Casimir bounds for Mn₈ as a ring of 7 with one edge capped

Sites 1, 2, 5, 8 are Mn²⁺ (s = 5/2); sites 3, 4, 6, 7 are Mn³⁺ (s = 2). H = Σ J Sᵢ·Sⱼ over 9 bonds (model values, cm⁻¹):
J = 6 on 3–4, 6–7
J = 4 on 1–2, 1–7, 2–3, 4–5, 5–6
J = 1 on 1–8, 2–8
Bound E₀, the lowest of its 810,000 energies, by splitting H into solvable pieces.

Bounds, including those in the coupled state's steps, are rounded outwards (lower ones down, upper ones up). Gaps, the slack and its shares come from the printed numbers.

If H is a sum of pieces, E₀ is at least the sum of their lowest eigenvalues. S(A) sums the spins on the sites A, so S(A)² = Σ s(s+1) + 2Σ Sᵢ·Sⱼ. Two such spins of sizes a and b, coupled to c (written a ⊗ b → c), have S(A)·S(B) = [c(c+1) − a(a+1) − b(b+1)]/2. Images are under (1 2)(3 7)(4 6).

Minimizing each bond, E₀ ≥ −4×(5/2)×(5/2 + 1) − 4×4×2×(5/2 + 1) − 2×(5/2)×(5/2 + 1) − 2×6×2×(2 + 1) = −236.5. That would need S₁·S(2,7,8) = −2×8.75 − 7 = −24.5, below its minimum −20.

A star is a site with some of its neighbours. A linear program shares the couplings among stars:
  S₁·S(2,7,8) ≥ −(5/2)×(7 + 1) = −20; likewise S₂·S(1,3,8)
  S₁·S(2,7) ≥ −(5/2)×(9/2 + 1) = −13.75; likewise S₂·S(1,3)
  2 S₃·S(2,4) ≥ −2×2×(9/2 + 1) = −22; likewise S₇·S(1,6)
  4 S₄·S(3,5) ≥ −4×2×(9/2 + 1) = −44; likewise S₆·S(5,7)
Pairs in several pieces get their full J: 4×1 = 4 on 1–2; 2 + 2×1 = 4 on 1–7; 4 + 2 = 6 on 3–4 (and pairs equivalent by symmetry). So E₀ ≥ −2×20 − 2×13.75 − 2×22 − 2×44 = −199.5. No weights do better: ⟨Sᵢ·Sⱼ⟩ = −8.75 on 1–2; −5 on 1–7, 2–3, 4–5, 5–6; −6.25 on 1–8, 2–8; −6 on 3–4, 6–7 obeys all such inequalities at this energy. But it makes S(1,2,8)² = 26.25 + 2×(−8.75 − 2×6.25) = −16.25, below its minimum 0.75.

Adding triangles:
  1.5 S₁·S(2,7) ≥ −1.5×(5/2)×(9/2 + 1) = −20.625; likewise S₂·S(1,3)
  0.5 S(1,2,8)² ≥ 0.5×(1/2)×(3/2) = 0.375
  2.5 S₃·S(2,4) ≥ −2.5×2×(9/2 + 1) = −27.5; likewise S₇·S(1,6)
  3.5 S₄·S(3,5) ≥ −3.5×2×(9/2 + 1) = −38.5; likewise S₆·S(5,7)
  0.5 S₅·S(4,6) ≥ −0.5×(5/2)×(4 + 1) = −6.25
Pairs in several pieces get their full J: 2×1.5 + 1 = 4 on 1–2; 2.5 + 1.5 = 4 on 1–7; 3.5 + 2.5 = 6 on 3–4; 3.5 + 0.5 = 4 on 4–5 (and pairs equivalent by symmetry). Subtract the squares' s(s+1) terms, 1.5×8.75 = 13.125. So E₀ ≥ −2×20.625 + 0.375 − 2×27.5 − 2×38.5 − 6.25 − 13.125 = −192.25.

S(A)², S(B)² and S(A)·S(B) commute, so mixed pieces are solvable too, bonded or not:
  S(1,2)·S(3,7,8) + (39/20) S(1,2)² + (3/40) S(3,7,8)² is least at 1 ⊗ 13/2 → 11/2: (−15/2) + (39/20)×2 + (3/40)×(195/4) = 9/160
  −(1/4) S(1,2)·S(4,5,6) + (1/20) S(1,2)² + (2/5) S(4,5,6)² is least at 1 ⊗ 1/2 → 3/2: −(1/4)×(1/2) + (1/20)×2 + (2/5)×(3/4) = 11/40
  −(9/20) S₃·S(1,5,6,7) + (1/8) S(1,5,6,7)² is least at 2 ⊗ 3 → 5: −(9/20)×6 + (1/8)×12 = −6/5 [2 images]
  −(3/20) S(3,7)·S(5,8) + (3/40) S(3,7)² is least at 4 ⊗ 5 → 9: −(3/20)×20 + (3/40)×20 = −3/2
  −(11/20) S₁·S(3,6) + (9/40) S(3,6)² is least at 5/2 ⊗ 3 → 11/2: −(11/20)×(15/2) + (9/40)×12 = −57/40 [2 images]
  (11/4) S₃·S(2,4) + (19/40) S(2,4)² is least at 2 ⊗ 9/2 → 5/2: (11/4)×(−11) + (19/40)×(99/4) = −2959/160 [2 images]
  −(2/5) S₄·S(2,6) + (1/8) S(2,6)² is least at 2 ⊗ 5/2 → 9/2: −(2/5)×5 + (1/8)×(35/4) = −29/32 [2 images]
  (59/20) S₄·S(3,5) + (13/20) S(3,5)² is least at 2 ⊗ 9/2 → 5/2: (59/20)×(−11) + (13/20)×(99/4) = −1309/80 [2 images]
  −(19/20) S₅·S(3,7) + (3/10) S(3,7)² is least at 5/2 ⊗ 3 → 11/2: −(19/20)×(15/2) + (3/10)×12 = −141/40
  (1/20) S₃·S₄ ≥ −(1/20)×2×(2 + 1) = −3/10; likewise S₆·S₇
Pairs in several pieces get their full J: 39/10 + 1/10 = 4 on 1–2; 1 − 9/20 − 11/20 = 0 on 1–3; 1/4 − 1/4 = 0 on 1–4, 1–5; 19/20 + 1/4 − 1/4 − 2/5 − 11/20 = 0 on 1–6; 11/4 + 1 + 1/4 = 4 on 1–7; 59/20 + 11/4 + 1/4 + 1/20 = 6 on 3–4; 13/10 + 1/4 − 3/20 − 9/20 − 19/20 = 0 on 3–5; 9/20 − 9/20 = 0 on 3–6; 3/5 + 2×3/20 − 2×9/20 = 0 on 3–7; 3/20 − 3/20 = 0 on 3–8; 59/20 + 4/5 + 1/4 = 4 on 4–5; 4/5 − 2×2/5 = 0 on 4–6 (and pairs equivalent by symmetry). Subtract the squares' s(s+1) terms, (299/40)×(35/4) + (28/5)×6 = 15841/160. So E₀ ≥ 9/160 + 11/40 − 2×6/5 − 3/2 − 2×57/40 − 2×2959/160 − 2×29/32 − 2×1309/80 − 141/40 − 2×3/10 − 15841/160 = −7243/40.

Any state's mean energy bounds E₀ from above. A collinear state with 3, 5, 7, 8 down frustrates 1–2 and gives −2×24 − 4×20 − 2×6.25 + 25 = −115.5. In a coupled state Sᵢ acts as gᵢS(A) (projection theorem), with g = 1 at first. Joining A to B adds the energy K times the product S(A)·S(B), where K = Σ J gᵢgⱼ over the bonds between them:
  Align S(5,7) to 9/2: g = 4/9 for s = 2 and 5/9 for s = 5/2.
  S(5,7) with S₆, 9/2 ⊗ 2 → 5/2: product (8.75 − 24.75 − 6)/2 = −11, K = 4×(5/9) + 6×(4/9) = 44/9, energy −484/9; g scales by (24.75 − 11)/8.75 = 11/7 and −4/7.
  S₃ with S(5,6,7), 2 ⊗ 5/2 → 9/2: product (24.75 − 6 − 8.75)/2 = 5, K = 0, energy 0; g scales by (6 + 5)/24.75 = 4/9 and 5/9.
  S₁ with S₂, 5/2 ⊗ 5/2 → 2: product (6 − 8.75 − 8.75)/2 = −5.75, K = 4, energy −23; g scales by 1/2 and 1/2.
  S(3,5,6,7) with S₄, 9/2 ⊗ 2 → 5/2: product (8.75 − 24.75 − 6)/2 = −11, K = 6×(4/9) + 4×(275/567) = 2612/567, energy < −50.673; g scales by (24.75 − 11)/8.75 = 11/7 and −4/7.
  S(3…7) with S₈, 5/2 ⊗ 5/2 → 5: product (30 − 8.75 − 8.75)/2 = 6.25, K = 0, energy 0; g scales by 1/2 and 1/2.
  S(1,2) with S(3…8), 2 ⊗ 5 → 3: product (12 − 6 − 30)/2 = −12, K = 4×(1210/3969)×(1/2) + 2×1×(1/2)×(1/2) + 4×(22/63)×(1/2) > 1.80813, energy < −21.697.
So E₀ ≤ −484/9 − 23 − 50.673 − 21.697 < −149.14, with S = 3.

method | certified E₀ | relative gap to −170.66
9 bonds | ≥ −236.50 | 39%
+ 14 stars | ≥ −199.50 | 17%
+ 1 triangle | ≥ −192.25 | 13%
16 pieces as above | ≥ −181.08 | 6.1%
best mixed pieces found (0.3 s) | ≥ −179.61 | 5.2%
SDP, ⟨O†O⟩ ≥ 0 for O linear in the spins (16 moments, <0.1 s) | ≥ −205.59 | 20%
SDP, O quadratic (230 moments, 0.4 s) | ≥ −172.47 | 1.1%
collinear | ≤ −115.50 | 32%
coupled | ≤ −149.14 | 13%
matrix-product state (80 multiplets kept, S = 3, 2 s) | ≤ −170.66 | 0

Uncertified ⟨Sᵢ·Sⱼ⟩, averaged over images, in the matrix-product state (coupled state in brackets): −6.99 (−5.75) on 1–2, −5.14 (−1.96) on 1–7, −1.22 (−3.00) on 1–8, −4.70 (−4.89) on 3–4, −5.35 (−5.72) on 4–5. The last split's slack, −170.66 + 181.075 = 10.415, divides among its pieces by how far their means in that state (from unrounded correlations) exceed their minima:
piece | mean | minimum | share with images
2.75 S₃·S(2,4) + 0.475 S(2,4)² | −17.17 | −2959/160 | 25%
S(1,2)·S(3,7,8) + 1.95 S(1,2)² + 0.075 S(3,7,8)² | 1.7 | 9/160 | 16%
−0.25 S(1,2)·S(4,5,6) + 0.05 S(1,2)² + 0.4 S(4,5,6)² | 1.43 | 0.275 | 11%
−0.55 S₁·S(3,6) + 0.225 S(3,6)² | −0.87 | −1.425 | 11%
2.95 S₄·S(3,5) + 0.65 S(3,5)² | −15.83 | −16.3625 | 10%
−0.95 S₅·S(3,7) + 0.3 S(3,7)² | −2.77 | −3.525 | 7%
−0.4 S₄·S(2,6) + 0.125 S(2,6)² | −0.53 | −29/32 | 7%
−0.15 S(3,7)·S(5,8) + 0.075 S(3,7)² | −0.84 | −1.5 | 6%
−0.45 S₃·S(1,5,6,7) + 0.125 S(1,5,6,7)² | −0.97 | −1.2 | 4%
0.05 S₃·S₄ | −0.235 | −0.3 | 1%
Rounding makes the shares total 98%.